Contact forces on a line: energy bounds for AAABC with masses 4 : 6 : 3

Particles on a continuous line, at zero total momentum, have H = Σpᵢ²/2mᵢ − Σgᵢⱼ δ(xᵢ − xⱼ), with ħ = 1, masses m_A = 4, m_B = 6 and m_C = 3, and couplings g_AA = 1, g_AB = 1, g_AC = 2 and g_BC = 4. Like particles are bosons. Bound the bottom E of the spectrum of AAABC, and test its stability.

Bounds given as decimals are rounded outwards (lower ones down, upper ones up), and decimal values of ε down. Percentages come from the printed numbers.

Pairs. If the kinetic energy is shared out as Σaᵢⱼpᵢⱼ², with pᵢⱼ conjugate to xᵢ − xⱼ, each attractive pair contributes at least −g²/4a. With μ the reduced mass, the naive a = 1/(8μ) drops the pairs' overall motion, and Hall and Post's a = (mᵢ + mⱼ)/(2μΣm) does not. Their optimized version also mixes spectators' momenta into each pᵢⱼ (particles are numbered alphabetically). Percentages are gaps to the best upper bound, relative to its size.
The attractive pairs AA, AB, AC and BC get a = (1/16, 5/96, 7/96, 1/16) and E ≥ 3 × (−4) + 3 × (−24/5) + 3 × (−96/7) − 64 = −4604/35 (135%), or a = (2/21, 25/252, 7/72, 3/28) and E ≥ 3 × (−21/8) + 3 × (−63/25) + 3 × (−72/7) − 112/3 ≥ −83.63 (50%). With p₁₂ = (p₁ − p₂)/2, p₁₄ = (p₁ − p₄)/2 − (3/20)(p₂ + p₃) − (13/60)p₅, p₁₅ = (p₁ − p₅)/2 − (7/64)(p₂ + p₃) − (11/64)p₄ and p₄₅ = (p₄ − p₅)/2 + (1/19)(p₁ + p₂ + p₃), the shares can be a = (0.069176, 0.061530, 0.12689, 0.19419), rounded down, and E ≥ −67.28 (20%).

Orderings. Cut space into the orderings of the particles, and split each contact's g into shares y and y′ for the two orderings that meet there. In one ordering, give the particles numbers u that step up by y from left to right. Completing the squares |∂ᵢΨ + 2mᵢuᵢΨ|², with Σmu shifted to 0, absorbs those shares and leaves the energy ε = −2[Σmu² − (Σmu)²/Σm], so E ≥ min ε. One choice is y = g/2. Another is Barta's, 2mᵢuᵢ = −∂ᵢ ln ψ for ψ = exp(−Σκᵢⱼ|xᵢ − xⱼ|) with κ = μg, and then ε is ψ's local energy. Mirror images are counted together.
Here κ = 2 (AA), 12/5 (AB), 24/7 (AC) and 8 (BC).
ordering | ε for y = g/2 | 2mu from ψ | its ε
AAABC | −340/7 | −344/35, −204/35, −64/35, −4/5, 128/7 | −72.53
AAACB | −718/7 | −344/35, −204/35, −64/35, 16/7, 76/5 | −36.87
AABAC | −535/21 | −344/35, −204/35, −28/5, 104/35, 128/7 | −75.77
AABCA | −646/7 | −344/35, −204/35, −28/5, 80/7, 344/35 | −52.78
AACAB | −421/7 | −344/35, −204/35, −32/7, 176/35, 76/5 | −42.22
AACBA | −772/7 | −344/35, −204/35, −32/7, 52/5, 344/35 | −40.90
ABAAC | −556/21 | −344/35, −52/5, −36/35, 104/35, 128/7 | −78.06
ABACA | −997/21 | −344/35, −52/5, −36/35, 80/7, 344/35 | −55.07
ACAAB | −358/7 | −344/35, −80/7, 36/35, 176/35, 76/5 | −56.40
BAAAC | −205/7 | −76/5, −176/35, −36/35, 104/35, 128/7 | −79.38
Halving is limited by AACBA, where u = (0, 1/2, 3/2, 7/2, 4) and E ≥ −2[581/4 − (87/2)²/21] = −772/7 (97%). Barta's choice is limited by BAAAC, and gives E ≥ −79.38 (42%).

Best shares. Maximizing min ε, with y + y′ ≥ g at each contact, is a convex problem, whose solution is rounded here. The last column compares its multipliers with the orderings' probabilities in the best one-term trial state, each rounded so that they add up to 1.
ordering | y | ε | probability
AAABC | 0.5, 0.5, 0.309, 2.493 | −56.53 | 0.118 / 0.112
AAACB | 0.5, 0.5, 0.55, 1.507 | −56.51 | 0.091 / 0.106
AABAC | 0.5, 0.367, 0.691, 2.183 | −56.51 | 0.108 / 0.096
AABCA | 0.5, 0.323, 2.163, −0.183 | −56.50 | 0.137 / 0.140
AACAB | 0.5, 0.274, 1.45, 0.669 | −56.56 | 0.083 / 0.091
AACBA | 0.5, 0.17, 1.837, 0.331 | −56.51 | 0.128 / 0.140
ABAAC | 0.425, 0.633, 0.5, 2.116 | −56.51 | 0.089 / 0.078
ABACA | 0.385, 0.677, 1.83, −0.116 | −56.57 | 0.112 / 0.113
ACAAB | −0.042, 1.726, 0.5, 0.615 | −56.50 | 0.074 / 0.073
BAAAC | 0.575, 0.5, 0.5, 2.042 | −56.51 | 0.060 / 0.051
So E ≥ −56.57, and with six decimals in y, E ≥ −56.52 (1.1%, 0.1 s).

Upper bounds. The state exp(−Σ c × gap between neighbours) is continuous if each rate c depends only on the two groups that the gap separates, and an ordering then has weight Π1/c, as does its mirror image.
Barta's ψ has c = 344/35 (A|AABC), 76/5 (B|AAAC), 128/7 (C|AAAB), 548/35 (AA|ABC), 708/35 (AB|AAC), 744/35 (AC|AAB) and 612/35 (BC|AAA), and the weighted mean of its unrounded ε gives E ≤ −54.92. Rates (11, 17, 16, 17, 21, 21, 18) give −55.64, and a sum of six such terms gives −55.91 (11 s).

Result. The same method bounds the fragments, whose energies are the break-up thresholds. For the whole cluster, −56.52 ≤ E ≤ −55.91. The thresholds obey E(AABC) ≥ −37.91, E(ABC) + E(AA) ≥ −25.73, E(AAAC) ≥ −21.26 and E(AAA) + E(BC) ≥ −20.00, and the rest are no lower than the last, so AAABC is stable by at least 18.